Charge transfer with three strictly correlated electrons on 7 sites of a kagome lattice

A finite lattice model has three electrons, at most one per site. Along two unit vectors at 60°, the sites are A (3,0), B (0,1), C (2,1), D (3,1), E (4,1), F (1,2), G (1,3):

       A
  B   C D E
     F
      G

The Coulomb pair energy 60/r is rounded to w = 60, 35, 30, 23, 20, 15 at squared distances r² = 1, 3, 4, 7, 9, 16. For 0 ≤ x ≤ 0.7 the mean occupations are ρ = A 0.2 + x, B x, C 0.7 − x, D 1 − x, E 0.7 − x, F 0.3, G 0.1 + x. A plan is a mixture of configurations (lists of occupied sites) with these means, and V(x) is the least mean repulsion of any plan.

The pair energies are
   B  C  D  E  F  G
A 23 60 60 35 30 23
B    30 20 15 35 23
C       60 30 60 35
D          60 35 30
E             23 23
F                60

Lower bounds. For a potential u on the sites, let c be the least of repulsion minus summed u over the 35 configurations. Averaging over a plan gives V(x) ≥ c + Σ u_i ρ_i(x), a line of slope u_A + u_B + u_G − u_C − u_D − u_E. Each u below is optimal at the stated x, and a configuration that attains c is in brackets.
1. At x = 0, u = (47, 0, 59, 77, 40, 27, 15) has c = 125 − 151 = −26 (ADF) and Σuρ = 165.3 − 114x, so V ≥ 139.3 − 114x.
2. At x = 0.7, u = (35, 0, 49, 39, 2, 44, 27) has c = 69 − 62 = 7 (ABG) and Σuρ = 97.6 − 28x, so V ≥ 104.6 − 28x.
3. Lines 1 and 2 cross at x ≈ 0.40, where u = (40, 0, 49, 44, 7, 24, 12) has c = 69 − 52 = 17 (ABG) and Σuρ = 99.6 − 48x, so V ≥ 116.6 − 48x.
4. Lines 1 and 3 cross at x ≈ 0.34, where u = (40, 0, 52, 70, 33, 27, 15) has c = 125 − 137 = −12 (ADF) and Σuρ = 147.1 − 100x, so V ≥ 135.1 − 100x.
5. Lines 3 and 4 cross at x ≈ 0.36, where u = (40, 0, 52, 47, 10, 27, 15) has c = 118 − 107 = 11 (ACG) and Σuρ = 108 − 54x, so V ≥ 119 − 54x.

Upper bounds. At both ends, and wherever the highest line changes, a plan attains it:
x = 0: 0.6 CDE + 0.2 ADF + 0.1 CDG + 0.1 DEF costs 0.6·150 + 0.2·125 + 0.1·125 + 0.1·118 = 139.3.
Lines 1 and 4, x = 4.2/14 = 0.3: 0.3 ADG + 0.3 BCD + 0.2 AEF + 0.1 CEG + 0.1 DEF costs 0.3·113 + 0.3·110 + 0.2·88 + 0.1·88 + 0.1·118 = 105.1.
Lines 4 and 5, x = 16.1/46 = 0.35: 0.3 AEF + 0.25 ADG + 0.25 BCD + 0.1 BDG + 0.05 CDG + 0.05 CEG costs 0.3·88 + 0.25·113 + 0.25·110 + 0.1·73 + 0.05·125 + 0.05·88 = 100.1.
Lines 5 and 3, x = 2.4/6 = 0.4: 0.3 AEF + 0.2 ADG + 0.2 BCD + 0.2 BDG + 0.1 ACG costs 0.3·88 + 0.2·113 + 0.2·110 + 0.2·73 + 0.1·118 = 97.4.
Lines 3 and 2, x = 12/20 = 0.6: 0.4 ABG + 0.2 ADF + 0.2 BDG + 0.1 ACG + 0.1 AEF costs 0.4·69 + 0.2·125 + 0.2·73 + 0.1·118 + 0.1·88 = 87.8.
x = 0.7: 0.6 ABG + 0.2 ADF + 0.1 AFG + 0.1 BDG costs 0.6·69 + 0.2·125 + 0.1·113 + 0.1·73 = 85.
Mixing neighbouring plans attains it in between, so V is exact throughout. Its greatest sag below its end-to-end chord is 12.05, and relative to that the largest gap was 33% with 2 lines, 5.1% with 3 and 2.2% with 4.

At a kink two potentials are optimal, so their difference stops a combination of counts n from fluctuating:
x | slope | in every optimal plan
0.3 | −114 → −100 | n(BFG) = 1
0.35 | −100 → −54 | n(DE) = 1
0.4 | −54 → −48 | n(AB) = 1
0.6 | −48 → −28 | 5n(F) + 4n(G) + n(BC) = 5, and also n(FG) = 1
For any bias b between −100 and −54, V(x) − bx is least at x = 0.35.